Consistent marginals for the spin-(5/2, ½) XXZ chain with single-ion anisotropy

Each cell n ∈ ℤ has spins aₙ and bₙ of lengths 5/2 and ½ (ħ = 1), and

H = Σₙ [aˣₙbˣₙ + aʸₙbʸₙ + bˣₙaˣₙ₊₁ + bʸₙaʸₙ₊₁ + 0.5 (aᶻₙbᶻₙ + bᶻₙaᶻₙ₊₁) − 0.5 (aᶻₙ)²].

Bound the ground-state energy per cell, e, by requiring a cluster's density matrix to look translation invariant.

Gaps and percentages come from the printed, rounded numbers, unless stated otherwise.

On the consecutive sites a₁, b₁, a₂, b₂, a₃ (written a₁…a₃), sharing each term equally among its copies gives

K = (1/2) (aˣ₁bˣ₁ + aʸ₁bʸ₁ + aˣ₂bˣ₂ + aʸ₂bʸ₂ + bˣ₁aˣ₂ + bʸ₁aʸ₂ + bˣ₂aˣ₃ + bʸ₂aʸ₃) + (1/4) (aᶻ₁bᶻ₁ + aᶻ₂bᶻ₂ + bᶻ₁aᶻ₂ + bᶻ₂aᶻ₃) − (1/6) [(aᶻ₁)² + (aᶻ₂)² + (aᶻ₃)²],

whose translates add up to H. The lowest sectors of K begin at −4.502 for total Sᶻ = ±3/2 (98 states), −4.483 for ±5/2 (82), −4.236 for ±9/2 (41), −4.532 for ±11/2 (25) and −4.9754 for ±13/2 (13). So e ≥ −4.9754 (bounds are verified and rounded outwards). Averaged over translations, the true state has the same reduced density matrix (marginal) on a₁b₁a₂ and a₂b₂a₃, and minimizing ⟨K⟩ under that condition raises the bound to −4.9025. To see what matters, each row below requires one more operator to have the same mean on all its copies in the cluster. Each was picked for its gain and simplicity, from up to 13 tried at that step.

operator | copies' means in the previous optimal density matrix | e ≥ | part of the full gain so far | lost if only this row is dropped (from unrounded values)
(aᶻₙ)² | 6.00, 5.73, 6.00 | −4.9587 | 23% | 99%
aˣₙbˣₙ + aʸₙbʸₙ | −0.60, −0.44 | −4.9308 | 61% | 39%
bˣₙaˣₙ₊₁ + bʸₙaʸₙ₊₁ | −0.40, −0.61 | −4.9027 | 99.7% | 39%

The multipliers of these conditions add terms that cancel between translates. Rounded, they give the certificate

K′ = 0.3 (aˣ₁bˣ₁ + aʸ₁bʸ₁) + 0.7 (aˣ₂bˣ₂ + aʸ₂bʸ₂) + 0.7 (bˣ₁aˣ₂ + bʸ₁aʸ₂) + 0.3 (bˣ₂aˣ₃ + bʸ₂aʸ₃) + 0.25 aᶻ₁bᶻ₁ + 0.25 aᶻ₂bᶻ₂ + 0.25 bᶻ₁aᶻ₂ + 0.25 bᶻ₂aᶻ₃ − 0.5 (aᶻ₂)².

The lowest sectors of K′ begin at −4.841 for total Sᶻ = ±9/2, −4.878 for ±11/2 and −4.90574 for ±13/2. So e ≥ −4.9058. The last row's −4.9027 uses the multipliers before rounding, and the full −4.9025 uses all the conditions, in separate certificates.

Matrix-product states of bond dimension χ give e ≤ −4.8986 (χ = 2), −4.8999 (χ = 4) and −4.9000 (χ = 8 to 32). The best product state found has −4.3750, so the correlation energy is about 0.5250. The table's three lower bounds impose no condition, equal means for the terms of H, and equal marginals. The gap from the third to −4.9000 is given relative to the correlation energy.

best cluster tried of each length | states | no condition | terms of H | marginals | gap | time
a₁b₁a₂ | 72 | −5.018 | −5.018 | −5.018 | 22% | 0.1 s
a₁…b₂ | 144 | −5.077 | −4.925 | −4.924 | 4.6% | 0.1 s
a₁…a₃ | 864 | −4.9754 | −4.9027 | −4.9025 | 0.48% | 0.9 s
a₁…b₃ | 1728 | −4.998 | −4.9026 | −4.9025 | 0.48% | 5 s

Hence −4.9025 ≤ e ≤ −4.9000. The lower bound comes from the marginals on a₁…b₃, by a separate certificate that is not printed. On a₁…b₃, operators outside H close 4% of the gap left at −4.9026.

uncertified mean | optimum on 5 spins | on 6 | trial state
aˣₙbˣₙ + aʸₙbʸₙ | −0.500 | −0.500 | −0.494
bˣₙaˣₙ₊₁ + bʸₙaʸₙ₊₁ | −0.500 | −0.500 | −0.494
aᶻₙbᶻₙ | −0.988 | −0.988 | −0.993
bᶻₙaᶻₙ₊₁ | −0.988 | −0.988 | −0.993
(aᶻₙ)² | 5.829 | 5.829 | 5.837

The optimum has entropy 1.49 bits on a₁…a₃ but 1.61 on a₁b₁a₂, a drop that no translation-invariant state can have. On a₁…b₃ the drop is 0.60 bits.

With coefficient g on O = (aᶻₙ)², equal marginals within a₁…a₃ and freshly optimized trial states with χ ≤ 16 give:

g | e ≥ | e ≤ | product state | gap | ⟨O⟩ at the optimum | in the trial state
−0.25 | −3.4702 | −3.4630 | −2.9400 | 1.4% | 5.599 | 5.642
−0.5 | −4.9025 | −4.9000 | −4.3750 | 0.48% | 5.829 | 5.837
−0.75 | −6.3767 | −6.3753 | −5.9375 | 0.32% | 5.953 | 5.956
−1 | −7.87531 | −7.87451 | −7.50000 | 0.21% | 6.031 | 6.032
−1.5 | −10.91499 | −10.91463 | −10.62500 | 0.12% | 6.117 | 6.118